Certified correlations of the spin-2 Heisenberg chain with biquadratic and bicubic exchange

Each site n ∈ ℤ has a spin Sₙ of length 2 (ħ = 1), and

H = Σₙ [Sₙ·Sₙ₊₁ + 0.5 (Sₙ·Sₙ₊₁)² − 0.05 (Sₙ·Sₙ₊₁)³].

Bound the mean of O = (Sₙ·Sₙ₊₁)³, averaged over n, in every ground state, and then other correlations.

Bounds are rounded outwards (lower ones down, upper ones up). Widths come from the printed bounds.

The spectrum of O runs from −216 to 64. A matrix-product state of bond dimension χ = 48 has energy at most U = 1.7032 per site. A ground state of H is a trial state for H + tΣₙO, so if that operator's energy is at least L(t), then t⟨O⟩ ≥ L(t) − U.

For t = 0.25, that operator is the sum of the translates of

K = 0.5 S₁·S₂ + 0.5 S₂·S₃ + 0.25 (S₁·S₂)² + 0.25 (S₂·S₃)² + 0.1 (S₁·S₂)³ + 0.1 (S₂·S₃)³.

The lowest sectors of K begin at −12.031 for total spin 1, −20.872 for 2 and −9.414 for 3. So ⟨O⟩ ≥ (−20.872 − 1.7032)/0.25 ≥ −90.301.

For t = −0.25, take

K = S₁·S₂ + 0.5 (S₁·S₂)² − 0.3 (S₁·S₂)³.

The lowest sectors of K begin at 9.6 for total spin 2, 0 for 3 and −7.2 for 4. So ⟨O⟩ ≤ (−7.2 − 1.7032)/(−0.25) ≤ 35.613.

Averaged over translations, any state's density matrix on S₁…S₅ has equal marginals on its first and last four spins. Minimizing the energy over all such matrices, at round values of t picked with hindsight from the optimization below, gives:

t | L(t) | ⟨O⟩
−0.05 | 1.5103 | ≤ 3.858
−0.02 | 1.64776 | ≤ 2.772
−0.01 | 1.61307 | ≤ 9.013
0.02 | 1.41188 | ≥ −14.566
0.05 | 1.0657 | ≥ −12.750
0.1 | 0.1505 | ≥ −15.527

With t optimized for each side, and shown rounded, the interval closes as follows. Each row rests on separate certificates, which are not printed. Widths are fractions of the operator's spectral range.

cluster | L(0) | best t (lower, upper) | ⟨O⟩ | width | time
S₁S₂ | −0.00001 | 0.105555, −0.1375 | −16.136 to 12.387 | 10% | 0.05 s
S₁S₂S₃ | 1.018 | 0.10555, −0.065384 | −16.136 to 8.402 | 8.8% | 0.1 s
S₁…S₄ | 1.307 | 0.07946, −0.04182 | −15.335 to 6.509 | 7.8% | 0.3 s
S₁…S₅ | 1.561 | 0.041822, −0.0309299 | −12.640 to 1.686 | 5.1% | 1 s

Without any U, S₁…S₅ allows −138.813 to 64; with U = 2.70001 (χ = 1), −25.476 to 19.566; with U = 2.007 (χ = 2), −17.898 to 9.693; with U = 1.773 (χ = 4), −14.143 to 3.711; with U = 1.732 (χ = 8), −13.297 to 2.571.

The same method bounds other means. The last two columns, from the density matrix that gives L(0) and from the trial state, are uncertified.

operator | spectral range | proved on S₁…S₅ | width | at L(0) | trial state
Sₙ·Sₙ₊₁ | 10 | −1.124 to −0.122 | 10% | −0.673 | −0.648
(Sₙ·Sₙ₊₁)² | 36 | 3.714 to 4.552 | 2.3% | 3.880 | 4.105
(Sₙ·Sₙ₊₁)³ | 280 | −12.640 to 1.686 | 5.1% | −5.899 | −5.972
Sₙ·Sₙ₊₂ | 10 | −3.608 to 2.109 | 57% | −1.137 | 0.598
Sₙ·Sₙ₊₃ | 10 | −1.652 to 1.682 | 33% | −0.427 | 0.776

The signs of ⟨(Sₙ·Sₙ₊₁)³⟩, ⟨Sₙ·Sₙ₊₂⟩ and ⟨Sₙ·Sₙ₊₃⟩ stay open.